Casimir bounds for Cu₈Ni₈ as a 16-site fragment of the square lattice

Sites 1, 2, 4, 7, 10, 13, 15, 16 are Cu²⁺ (s = 1/2); sites 3, 5, 6, 8, 9, 11, 12, 14 are Ni²⁺ (s = 1). H = Σ J Sᵢ·Sⱼ over 22 bonds (model values, cm⁻¹):
J = 20 on 1–2, 1–5, 2–6, 3–4, 4–5, 4–10, 6–7, 7–8, 7–13, 9–10, 10–11, 11–15, 12–13, 12–16, 13–14, 15–16
J = −8 on 3–9, 5–6, 5–11, 6–12, 8–14, 11–12
Bound E₀, the lowest of its 1,679,616 energies, by splitting H into solvable pieces.

Bounds are rounded outwards (lower ones down, upper ones up). Gaps, the slack and its shares come from the printed numbers.

If H is a sum of pieces, E₀ is at least the sum of their lowest eigenvalues. S(A) sums the spins on the sites A, so S(A)² = Σ s(s+1) + 2Σ Sᵢ·Sⱼ. Two such spins of sizes a and b, coupled to c (written a ⊗ b → c), have S(A)·S(B) = [c(c+1) − a(a+1) − b(b+1)]/2. Images are under the 4 symmetries generated by (1 2)(3 8)(4 7)(5 6)(9 14)(10 13)(11 12)(15 16) and (1 15)(2 16)(3 9)(4 10)(5 11)(6 12)(7 13)(8 14).

Minimizing each bond, E₀ ≥ −4×20×(1/2)×(1/2 + 1) − 12×20×(1/2)×(1 + 1) − 6×8×1×1 = −348. That would need S₄·S(3,5,10) = −2×1 − 0.75 = −2.75, below its minimum −1.75.

A star is a site with some of its neighbours. A linear program shares the couplings among stars:
  10 S₄·S(3,5,10) ≥ −10×(1/2)×(5/2 + 1) = −17.5; likewise S₇·S(6,8,13), S₁₀·S(4,9,11) and S₁₃·S(7,12,14)
  10 S₁·S(2,5) ≥ −10×(1/2)×(3/2 + 1) = −12.5; likewise S₂·S(1,6), S₁₅·S(11,16) and S₁₆·S(12,15)
  10 S₄·S(3,5) ≥ −10×(1/2)×(2 + 1) = −15; likewise S₇·S(6,8), S₁₀·S(9,11) and S₁₃·S(12,14)
  10 S₁·S₅ ≥ −10×(1/2)×(1 + 1) = −10; likewise S₂·S₆, S₁₁·S₁₅ and S₁₂·S₁₆
  −8 S₃·S₉ ≥ −8×1×1 = −8; likewise S₈·S₁₄
  −8 S₅·S₆ ≥ −8×1×1 = −8; likewise S₁₁·S₁₂
  −8 S₅·S₁₁ ≥ −8×1×1 = −8; likewise S₆·S₁₂
Pairs in several pieces get their full J: 2×10 = 20 on 1–2, 1–5, 3–4, 4–5, 4–10 (and pairs equivalent by symmetry). So E₀ ≥ −4×17.5 − 4×12.5 − 4×15 − 4×10 − 2×8 − 2×8 − 2×8 = −268. Bicliques such as S(1,6)·S(2,5) gain nothing.

S(A)², S(B)² and S(A)·S(B) commute, so mixed pieces are solvable too, bonded or not:
  4 S(4,10)·S(3,5,9,11) + 10 S(4,10)² is least at 1 ⊗ 4 → 3: 4×(−5) + 10×2 = 0 [2 images]
  (20/3) S(1,2)·S(5,6) + 10 S(1,2)² is least at 1 ⊗ 2 → 1: (20/3)×(−3) + 10×2 = 0 [2 images]
  −8 S(1,5)·S(2,6) + (14/3) S(1,5)² + (14/3) S(2,6)² is least at 1/2 ⊗ 1/2 → 1: −8×(1/4) + (14/3)×(3/4) + (14/3)×(3/4) = 5 [2 images]
  4 S₁·S(2,5) + (2/3) S(2,5)² is least at 1/2 ⊗ 3/2 → 1: 4×(−5/4) + (2/3)×(15/4) = −5/2 [4 images]
  −4 S₃·S(9,10) + (4/3) S(9,10)² is least at 1 ⊗ 3/2 → 5/2: −4×(3/2) + (4/3)×(15/4) = −1 [4 images]
  (40/3) S₄·S(3,5) ≥ −(40/3)×(1/2)×(2 + 1) = −20; likewise S₇·S(6,8), S₁₀·S(9,11) and S₁₃·S(12,14)
  −4 S₅·S(10,11) + (4/3) S(10,11)² is least at 1 ⊗ 3/2 → 5/2: −4×(3/2) + (4/3)×(15/4) = −1 [4 images]
Pairs in several pieces get their full J: 20 + 2×4 − 8 = 20 on 1–2; 28/3 + 20/3 + 4 = 20 on 1–5; 20/3 + 4/3 − 8 = 0 on 1–6; 40/3 + 4 + 8/3 = 20 on 3–4, 4–5; −2×4 = −8 on 3–9, 5–11; 4 − 4 = 0 on 3–10, 4–11 (and pairs equivalent by symmetry). Subtract the squares' s(s+1) terms, 112×(3/4) + 32×2 = 148. So E₀ ≥ 2×5 − 4×5/2 − 4×1 − 4×20 − 4×1 − 148 = −236.

Any state's mean energy bounds E₀ from above. A collinear state with 3, 5, 6, 8, 9, 11, 12, 14 down frustrates 1–2, 4–10, 7–13, 15–16 and gives −12×10 − 6×8 + 4×5 = −148. In a coupled state Sᵢ acts as gᵢS(A) (projection theorem), with g = 1 at first. Joining A to B adds the energy K times the product S(A)·S(B), where K = Σ J gᵢgⱼ over the bonds between them:
  S₁ with S₅, 1/2 ⊗ 1 → 1/2: product (0.75 − 0.75 − 2)/2 = −1, K = 20, energy −20; g scales by (0.75 − 1)/0.75 = −1/3 and 4/3.
  S(1,5) with S₃, 1/2 ⊗ 1 → 3/2: product (3.75 − 0.75 − 2)/2 = 0.5, K = 0, energy 0; g scales by (0.75 + 0.5)/3.75 = 1/3 and 2/3.
  S(1,3,5) with S₄, 3/2 ⊗ 1/2 → 1: product (2 − 3.75 − 0.75)/2 = −1.25, K = 20×(2/3) + 20×(4/9) = 200/9, energy −250/9; g scales by (3.75 − 1.25)/2 = 5/4 and −1/4.
  S₁₁ with S₁₅, 1 ⊗ 1/2 → 1/2: product (0.75 − 2 − 0.75)/2 = −1, K = 20, energy −20; g scales by (2 − 1)/0.75 = 4/3 and −1/3.
  S₂ with S₆, 1/2 ⊗ 1 → 1/2: product (0.75 − 0.75 − 2)/2 = −1, K = 20, energy −20; g scales by (0.75 − 1)/0.75 = −1/3 and 4/3.
  S(2,6) with S₈, 1/2 ⊗ 1 → 3/2: product (3.75 − 0.75 − 2)/2 = 0.5, K = 0, energy 0; g scales by (0.75 + 0.5)/3.75 = 1/3 and 2/3.
  S₁₂ with S₁₆, 1 ⊗ 1/2 → 1/2: product (0.75 − 2 − 0.75)/2 = −1, K = 20, energy −20; g scales by (2 − 1)/0.75 = 4/3 and −1/3.
  S(2,6,8) with S₇, 3/2 ⊗ 1/2 → 1: product (2 − 3.75 − 0.75)/2 = −1.25, K = 20×(4/9) + 20×(2/3) = 200/9, energy −250/9; g scales by (3.75 − 1.25)/2 = 5/4 and −1/4.
  S₉ with S(11,15), 1 ⊗ 1/2 → 3/2: product (3.75 − 2 − 0.75)/2 = 0.5, K = 0, energy 0; g scales by (2 + 0.5)/3.75 = 2/3 and 1/3.
  S(12,16) with S₁₄, 1/2 ⊗ 1 → 3/2: product (3.75 − 0.75 − 2)/2 = 0.5, K = 0, energy 0; g scales by (0.75 + 0.5)/3.75 = 1/3 and 2/3.
  S(12,14,16) with S₁₃, 3/2 ⊗ 1/2 → 1: product (2 − 3.75 − 0.75)/2 = −1.25, K = 20×(4/9) + 20×(2/3) = 200/9, energy −250/9; g scales by (3.75 − 1.25)/2 = 5/4 and −1/4.
  S(9,11,15) with S₁₀, 3/2 ⊗ 1/2 → 1: product (2 − 3.75 − 0.75)/2 = −1.25, K = 20×(2/3) + 20×(4/9) = 200/9, energy −250/9; g scales by (3.75 − 1.25)/2 = 5/4 and −1/4.
  S(9,10,11,15) with S(12,13,14,16), 1 ⊗ 1 → 2: product (6 − 2 − 2)/2 = 1, K = −8×(5/9)×(5/9) + 20×(−5/36)×(−5/36) = −25/12, energy −25/12; g scales by 1/2 and 1/2.
  S(1,3,4,5) with S(9…16), 1 ⊗ 2 → 3: product (12 − 2 − 6)/2 = 2, K = −8×(5/12)×(5/6) + 20×(−1/4)×(−1/8) − 8×(5/18)×(5/9) = −2195/648, energy −2195/324; g scales by (2 + 2)/12 = 1/3 and 2/3.
  S(1,3,4,5,9…16) with S(2,6,7,8), 3 ⊗ 1 → 4: product (20 − 12 − 2)/2 = 3, K = 20×(−5/36)×(−5/108) − 2×8×(5/27)×(5/9) + 20×(−1/4)×(−1/12) − 8×(5/18)×(5/6) = −1435/486, energy −1435/162.
So E₀ ≤ −4×20 − 4×250/9 − 25/12 − 2195/324 − 1435/162 = −16915/81, with S = 4.

method | certified E₀ | relative gap to −216.51
22 bonds | ≥ −348.00 | 61%
+ 68 stars | ≥ −268.00 | 24%
+ 7 bicliques | ≥ −268.00 | 24%
22 pieces as above | ≥ −236.00 | 9.0%
best mixed pieces found on pairs, ≤ 6 connected sites, stars or bicliques (0.6 s) | ≥ −235.81 | 8.9%
SDP, ⟨O†O⟩ ≥ 0 for O linear in the spins (36 moments, <0.1 s) | ≥ −346.25 | 60%
SDP, O quadratic (1684 moments, 4 s) | ≥ −219.79 | 1.5%
collinear | ≤ −148.00 | 32%
coupled | ≤ −208.82 | 3.6%
matrix-product state (80 multiplets kept, S = 4, 2 s) | ≤ −216.51 | 0

Uncertified ⟨Sᵢ·Sⱼ⟩, averaged over images, in the matrix-product state (coupled state in brackets): 0.012 (0.019) on 1–2, −0.938 (−1.000) on 1–5, −0.787 (−0.833) on 3–4, 0.769 (0.694) on 3–9, −0.665 (−0.556) on 4–5, 0.073 (0.063) on 4–10, 0.428 (0.309) on 5–6, 0.599 (0.309) on 5–11. The last split's slack, −216.51 + 236 = 19.49, divides among its pieces by how far their means in that state (from unrounded correlations) exceed their minima:
piece | mean | minimum | share with images
−4 S₅·S(10,11) + (4/3) S(10,11)² | 0.37 | −1 | 28%
−8 S(1,5)·S(2,6) + (14/3) S(1,5)² + (14/3) S(2,6)² | 6.7 | 5 | 17%
(40/3) S₄·S(3,5) | −19.36 | −20 | 13%
4 S(4,10)·S(3,5,9,11) + 10 S(4,10)² | 1.07 | 0 | 11%
(20/3) S(1,2)·S(5,6) + 10 S(1,2)² | 1.03 | 0 | 11%
−4 S₃·S(9,10) + (4/3) S(9,10)² | −0.49 | −1 | 10%
4 S₁·S(2,5) + (2/3) S(2,5)² | −2.04 | −2.5 | 9%
Rounding makes the shares total 99%.